A stack of six layers of electrons

Fermions with the Coulomb interaction fill parallel planes, each with density 1/(πr_s²) and a neutralizing background in that plane, with no tunnelling. In Hartree units, we bound the ground-state energy per particle, ε, for d = 20, 50 and 100.

Layer | Height z | Charge | r_s | Flavours | Principal masses
1 | 0 | −1 | 40 | 1 | 2
2 | d | −1 | 80 | 2 | 5, 20
3 | 2d | −1 | 40 | 6 | 0.5, 2
4 | 3d | −1 | 40 | 4 | 1
5 | 4d | −1 | 60 | 6 | 0.5, 4.5
6 | 5d | −1 | 40 | 2 | 1

Bounds on ε are rounded outwards (lower ones down, upper ones up). Gaps and the trial's gain come from the printed numbers.

A layer with ν flavours has kinetic energy at least t = 1/(ν m r_s²), and its Fermi sea has the exchange energy −8/(3π√ν r_s), with m the masses' geometric mean and exchange reduced by the ellipse. From above, each layer is independently a sea, a polarized sea or a crystal (a polarized determinant of Gaussians on a triangular lattice). Let x be its share of the particles.

Layer | Share x | t | Exchange | Best state | Kinetic | Potential
1 | 36/169 | 0.000312 | −0.0212 | crystal | 0.00141 | −0.02649
2 | 9/169 | 0.00000781 | −0.00728 | crystal | 0.000236 | −0.01362
3 | 36/169 | 0.000104 | −0.00841 | crystal | 0.00216 | −0.02569
4 | 36/169 | 0.000156 | −0.0106 | crystal | 0.00205 | −0.02602
5 | 16/169 | 0.0000309 | −0.00537 | crystal | 0.00101 | −0.01735
6 | 36/169 | 0.000312 | −0.0150 | crystal | 0.00205 | −0.02602
So Σxt = 0.00019 and ε ≤ −0.0228.

From below (Onsager, Lieb–Narnhofer), smear each charge of layer i, and its background, over a ball of radius Rᵢ, and let zᵢⱼ be the layers' distances. By Newton's theorem that can only lower repulsion. The smeared energy is positive, once the self-energies 3x/(5R) are added. A sheet's potential is −2πn|z|, so unsmearing the backgrounds costs xᵢ⟨|zᵢⱼ + h − h′| − zᵢⱼ⟩/r_s,j² for each ordered pair of layers, h and h′ being heights in their balls. Within a layer that's 18xR/(35r_s²). For hollow shells 3/5 and 18/35 become 1/2 and 2/3.

d = 20 | 1 | 2 | 3 | 4 | 5 | 6
R | 37 | 33 | 31 | 30 | 32 | 36
R/r_s | 0.93 | 0.41 | 0.78 | 0.75 | 0.53 | 0.90
self-energy | 0.00345 | 0.00097 | 0.00412 | 0.00426 | 0.00178 | 0.00355
own background | 0.00253 | 0.00014 | 0.00212 | 0.00205 | 0.00043 | 0.00246
The overlap 3–4 (31 + 30 > 20) costs 0.00080, 5–6 (32 + 36 > 20) costs 0.00049, 4–5 (30 + 32 > 20) costs 0.00037, 1–2 (37 + 33 > 20) costs 0.00030 and 2–3 (33 + 31 > 20) costs 0.00023. The remaining overlaps 1–3, 1–4, 2–4, 2–5, 3–5, 3–6 and 4–6 together cost 0.00021. So ε ≥ 0.00019 − 0.01813 − 0.00973 − 0.00240, which certifies −0.0301.

d = 50 | 1 | 2 | 3 | 4 | 5 | 6
R | 42 | 51 | 40 | 40 | 47 | 42
R/r_s | 1.1 | 0.64 | 1.0 | 1.0 | 0.78 | 1.1
self-energy | 0.00304 | 0.00063 | 0.00320 | 0.00320 | 0.00121 | 0.00304
own background | 0.00288 | 0.00022 | 0.00274 | 0.00274 | 0.00064 | 0.00288
The overlap 5–6 (47 + 42 > 50) costs 0.00007, 3–4 (40 + 40 > 50) costs 0.00007, 4–5 (40 + 47 > 50) costs 0.00006, 1–2 (42 + 51 > 50) costs 0.00006 and 2–3 (51 + 40 > 50) costs 0.00005. So ε ≥ 0.00019 − 0.01432 − 0.01210 − 0.00031, which certifies −0.0266.

d = 100 | 1 | 2 | 3 | 4 | 5 | 6
R | 43 | 81 | 43 | 43 | 65 | 43
R/r_s | 1.1 | 1.0 | 1.1 | 1.1 | 1.1 | 1.1
self-energy | 0.00297 | 0.00039 | 0.00297 | 0.00297 | 0.00087 | 0.00297
own background | 0.00294 | 0.00035 | 0.00294 | 0.00294 | 0.00088 | 0.00294
The overlaps 1–2, 2–3, 4–5 and 5–6 together cost less than 0.00001. So ε ≥ 0.00019 − 0.01314 − 0.01299 − 0.00001, which certifies −0.0260.

ε ≥ | d = 20 | d = 50 | d = 100
equal shells | −0.0316 (R = 26) | −0.0277 (R = 33) | −0.0274 (R = 36)
unequal shells | −0.0315 | −0.0276 | −0.0270
unequal balls | −0.0301 | −0.0266 | −0.0260
best gap/0.0230, the trial's gain over Σxt | 32% | 17% | 14%